Lower bounds from spin-reflection positivity for cyclooctatetraene in the extended Hubbard model

The molecule is C₈H₈, with the SMILES C1=CC=CC=CC=C1. Its eight carbons, numbered in that order, have one π orbital each, and the eight bonds are 1–2–…–8 and 1–8. The Hamiltonian is H = −t Σ hᵢⱼ + U Σ nᵢ↑nᵢ↓ + V Σ (nᵢ − 1)(nⱼ − 1), where hᵢⱼ = Σσ (c†ᵢσ cⱼσ + h.c.) hops along a bond. Here t = 1, U = 4 and V = 1.5 on the bonds, so energies are in units of t.

E(M) is the lowest energy of this finite lattice model with eight π electrons and Sᶻ = M, that is, with total spin at least M. We certify these energies and the spin gap.

Bounds are rounded outwards (lower ones down, upper ones up, after a tiny safety margin that can shift even round values), unless marked ≈. Differences and percentages come from the printed numbers, and errors marked < are rounded up.

Atoms 1, 3, 5 and 7 form one sublattice, against four in the other, and we start from half the difference, M = 0. Exchange particles and holes for the down spins, with a sign on one sublattice. A state becomes a 70×70 matrix W, indexed by the occupations a of four up electrons and b of four down holes. H acts as L(W) = TW + WT + D∘W, where T is the spinless hopping, ∘ multiplies entries, and D(a, b) = ½Σᵢⱼ Vᵢⱼ(aᵢ − bᵢ)(aⱼ − bⱼ) with Vᵢᵢ = 4. Moving one electron from atom 1 to 2 costs D = 4 − 1.5 = 2.5. The matrix V has no eigenvalue below 0.99, so the cross term −a·Vb is minus a Gram matrix.

Replacing a Hermitian W by |W| can't raise that term and changes no other, so some lowest state has W₀ ⪰ 0 (Lieb). If W ≻ 0 and L(W) ⪰ eW, then E(0) tr(W₀W) = tr(W₀L(W)) ≥ e tr(W₀W). This matrix form of Barta's bound needs only 70×70 factorizations for 4,900 amplitudes. The Hückel levels are ±2, ±1.414 (twice) and 0 (twice). W = 1 has L(W) = 2T, so the lowest four give e ≈ 2×(−4.828) = −9.656. The best determinant found gives −5.16757 and a converged Lanczos vector −5.85821. Errors below are measured from the latter, as shares of the correlation energy between the two, 0.69064.

The matrix exp(−βT) is a projected spin-density-wave state, and multiplying its entries by exp(−gD), a Jastrow factor, keeps it positive. With tr W² = 1 and δ = 10⁻⁷ added to the diagonal, the largest e and the Rayleigh quotient bracket E(0) (a dash is below −100):

β | g = 0 | g = 0.05 | g = 0.1 | g = 0.2 | g = 0.3
0.3 | [−7.2, −4.0] | [−7.4, −3.7] | [−7.6, −3.4] | [−8.0, −2.8] | [−8.3, −2.3]
0.5 | [−7.2, −5.19] | [−6.64, −5.01] | [−6.78, −4.7] | [−7.3, −4.1] | [−7.7, −3.4]
0.7 | [−18, −5.47] | [−8.3, −5.50] | [−6.41, −5.41] | [−6.79, −4.96] | [−7.3, −4.3]
1.5 | [–, −4.86] | [−39, −5.37] | [−16, −5.67] | [−7.2, −5.793] | [−6.9, −5.47]
3 | [–, −4.4] | [−55, −5.05] | [−24, −5.49] | [−11.8, −5.813] | [−8.3, −5.61]
10 | [–, −4.3] | [−58, −5.01] | [−26, −5.46] | [−12.7, −5.806] | [−8.6, −5.62]

The best lower bound here, at β = 0.7 and g = 0.1, errs by 80%, and the best upper bound, at β = 3 and g = 0.2, by 6.5%. The latter state's own lower bound is worse than that of W = 1. Lanczos vectors grown from W = 1 needn't be positive, so δ is tuned for their lower bounds.

steps | least eigenvalue of W | δ | E(0) ≥ | error | E(0) ≤ | error
4 | −0.02 | 0.1 | −6.73 | 126% | −5.357 | 73%
8 | −7×10⁻⁴ | 0.03 | −6.10 | 35% | −5.8488 | 1.4%
12 | 7×10⁻⁴ | 0.003 | −5.889 | 4.5% | −5.85804 | 0.025%
16 | 8×10⁻⁴ | 10⁻⁴ | −5.8620 | 0.55% | −5.85821 | <0.002%

After 39 Lanczos steps, W's eigenvalues begin 0.641, 0.641, 0.154, 0.154 and 0.154. With δ = 10⁻⁷ it proves −5.85822 ≤ E(0) ≤ −5.85821, in 0.03 s. Other sectors go the same way.

M | size of W | free electrons | E(M) ≥ | E(M) ≤ | E(M) − E(M − 1)
0 | 70 | −9.656 | −5.8583 | −5.8582 | –
1 | 56 | −9.656 | −5.5523 | −5.5522 | [0.3059, 0.3061]
2 | 28 | −6.828 | −3.9676 | −3.9675 | [1.5846, 1.5848]
3 | 8 | −4.000 | −2.0898 | −2.0897 | [1.8777, 1.8779]
4 | 1 | 0.000 | 0.0000 | 0.0000 | [2.0897, 2.0898]

So the ground state is a singlet, and the lowest state of higher spin is 0.3059 to 0.3061 above it, against 0.000 for free electrons.